Quantum bond vibrations in a C₂₈H₁₆ skeleton with seven six-membered rings

In a Su–Schrieffer–Heeger model without Coulomb terms, 28 π electrons in all, each of spin ½, move on 28 carbon atoms, bonded along 1–2–3–4–5–6–7–8–9–10–11–12–3, 1–13–11, 7–12, 8–20–21–22–23–24–19–20, 9–17–18–19, 10–14–15–16–17, 22–28–27–26–25–23. The one-electron matrix h has −t on each of the 34 bonds, and each t is the coordinate of its own untruncated oscillator, with the potential (t − 1)²/κ and the quantum ω. In units of an unstrained bond's hopping, κ = 0.8 and ω = 0.05. Enclose the ground energy E, counted from the free oscillators' zero-point energy.

Bounds are rounded outwards (lower ones down, upper ones up), and both terms of a bond's energy are rounded so as to lower it. The tables' gaps come from the printed numbers.

At t = 1, det(x + h) = (x − 1)⁴(x + 1)⁴(x²⁰ − 30x¹⁸ + 383x¹⁶ − 2723x¹⁴ + 11835x¹² − 32430x¹⁰ + 55549x⁸ − 56542x⁶ + 30259x⁴ − 6275x² + 225). The occupied Hückel levels are −2.631, −2.355, −2.149, −1.911, −1.664, −1.612, −1.333, −1.311, −1.000, −1.000, −1.000, −1.000, −0.595, −0.212, which before rounding give −39.544. A Lewis structure that doubles 1–13, 2–3, 4–5, 6–7, 8–9, 10–14, 11–12, 15–16, 17–18, 19–24, 20–21, 22–28, 23–25, 26–27, at t = 1.8, gives E ≤ −14·2.8 = −39.2.

At any geometry the electrons' energy is at least −tr|X|, with X = h − μ, and tr|X| ≤ tr(A + XA⁻¹X)/2 for every matrix A > 0. That is quadratic in the t's, so H lies above a set of softened harmonic oscillators. For μ = 0 and a diagonal A, each atom adds −A/2. A bond gains −ct², with c the mean of 1/A on its two atoms, and its ground energy is −c/(1 − κc) + (ω/2)(√(1 − κc) − 1).
A = 2.4, as in McClelland's bound, gives E ≥ −28·1.2 − 34(0.625 + 0.0046) = −55.0064. Better, take A = 2.2 on the 16 atoms with two bonds and 2.6 on the twelve atoms with three bonds:
nine bonds of type 2–2: c = 5/11, 1 − κc = 7/11, energy −0.7143 − 0.0051
14 bonds of type 2–3: c = 60/143, 1 − κc = 95/143, energy −0.6316 − 0.0047
eleven bonds of type 3–3: c = 5/13, 1 − κc = 9/13, energy −0.5556 − 0.0042
So E ≥ −(16·2.2 + 12·2.6)/2 − 9·0.7194 − 14·0.6363 − 11·0.5598 = −54.7406.

From above, relaxing the bonds to t = 1 + κp, with p the bond order, moves the levels to −3.77, −3.43, −3.15, −2.79, −2.48, −2.38, −2.00, −1.96, −1.53, −1.49, −1.47, −1.40, −0.96, −0.40, at an elastic cost of 9.474. From the unrounded levels, that determinant gives E ≤ −48.965, and mixing in states with one phonon and one electron–hole pair gives E ≤ −49.026 (50 ms). The unrounded levels' HOMO–LUMO gap goes from 0.423 to 0.799. The tables give upper minus lower bound relative to the upper bound's gain over Hückel, here 9.482. The choice A = |X|, with μ at the Fermi level, makes the inequality exact at one geometry. At the relaxed one its diagonal is 2.05, 1.93, 2.33, 1.92, 2.05, 1.92, 2.27, 2.16, 2.25, 2.25, 2.26, 2.26, 1.93, 1.92, 2.04, 1.92, 2.32, 1.80, 2.33, 2.27, 1.86, 2.30, 2.32, 1.83, 1.96, 2.02, 2.01, 1.96. The first two rows are worked above, and each later bound is a separate certificate with a full matrix A.
A | E ≥ | gap
a number | −55.0064 | 63%
by number of bonds | −54.7406 | 60%
|X| with every t ≈ 1.46 | −49.634 | 6.4%
|X| at the relaxed geometry | −49.235 | 2.2%
optimized (10 ms) | −49.230 | 2.2%

At the relaxed geometry the comparison potential touches the true one and is convex, so for classical nuclei that geometry is the global minimum (to 10⁻⁶ in energy). The optimized A leaves frequencies of 0.46 to 0.83 times ω. Against the determinant it loses 0.265, 1.7% of that in the potential's minimum and 98.3% in zero-point energy, while the phonon admixture gains 0.061. Uncertified:
bonds | Hückel p | relaxed t | mean t in the lower bound
1–2 | 0.70 | 1.58 | 1.58
1–13 | 0.63 | 1.48 | 1.48
2–3, 3–4 | 0.55 | 1.43 | 1.43
3–12 | 0.53 | 1.44 | 1.43
4–5 | 0.70 | 1.58 | 1.57
5–6 | 0.64 | 1.48 | 1.49
6–7 | 0.63 | 1.53 | 1.52
7–8 | 0.45 | 1.32 | 1.33
7–12 | 0.52 | 1.41 | 1.41
8–9 | 0.58 | 1.49 | 1.48
8–20 | 0.51 | 1.41 | 1.40
9–10 | 0.51 | 1.39 | 1.39
9–17 | 0.49 | 1.38 | 1.38
10–11 | 0.42 | 1.29 | 1.30
10–14 | 0.65 | 1.57 | 1.55
11–12 | 0.53 | 1.42 | 1.42
11–13 | 0.63 | 1.54 | 1.53
14–15 | 0.62 | 1.45 | 1.46
15–16 | 0.72 | 1.61 | 1.60
16–17 | 0.54 | 1.40 | 1.40
17–18 | 0.61 | 1.51 | 1.50
18–19 | 0.58 | 1.46 | 1.46
19–20 | 0.47 | 1.37 | 1.37
19–24 | 0.59 | 1.47 | 1.47
20–21 | 0.62 | 1.49 | 1.49
21–22 | 0.60 | 1.51 | 1.50
22–23 | 0.48 | 1.39 | 1.39
22–28 | 0.54 | 1.39 | 1.40
23–24 | 0.61 | 1.52 | 1.51
23–25 | 0.53 | 1.39 | 1.39
25–26, 27–28 | 0.74 | 1.63 | 1.62
26–27 | 0.58 | 1.42 | 1.42

one change | range of relaxed t | E ≥, relaxed A | E ≥, optimized A | E ≤ | gap
ω = 0.03 | as above | −49.128 | −49.126 | −49.002 | 1.3%
ω = 0.3 | as above | −50.582 | −50.453 | −49.284 | 12%
ω = 0.5 | as above | −51.659 | −51.358 | −49.451 | 19%
ω = 1 | as above | −54.353 | −53.460 | −49.780 | 36%
κ = 0.1 | 1.04 to 1.07 | −40.759 | −40.759 | −40.727 | 2.7%
κ = 0.2 | 1.08 to 1.15 | −41.972 | −41.972 | −41.911 | 2.6%
κ = 0.3 | 1.12 to 1.23 | −43.184 | −43.183 | −43.095 | 2.5%
κ = 1.2 | 1.41 to 1.98 | −54.085 | −54.077 | −53.797 | 2.0%
κ = 1.5 | 1.48 to 2.26 | unstable | −57.727 | −57.397 | 1.8%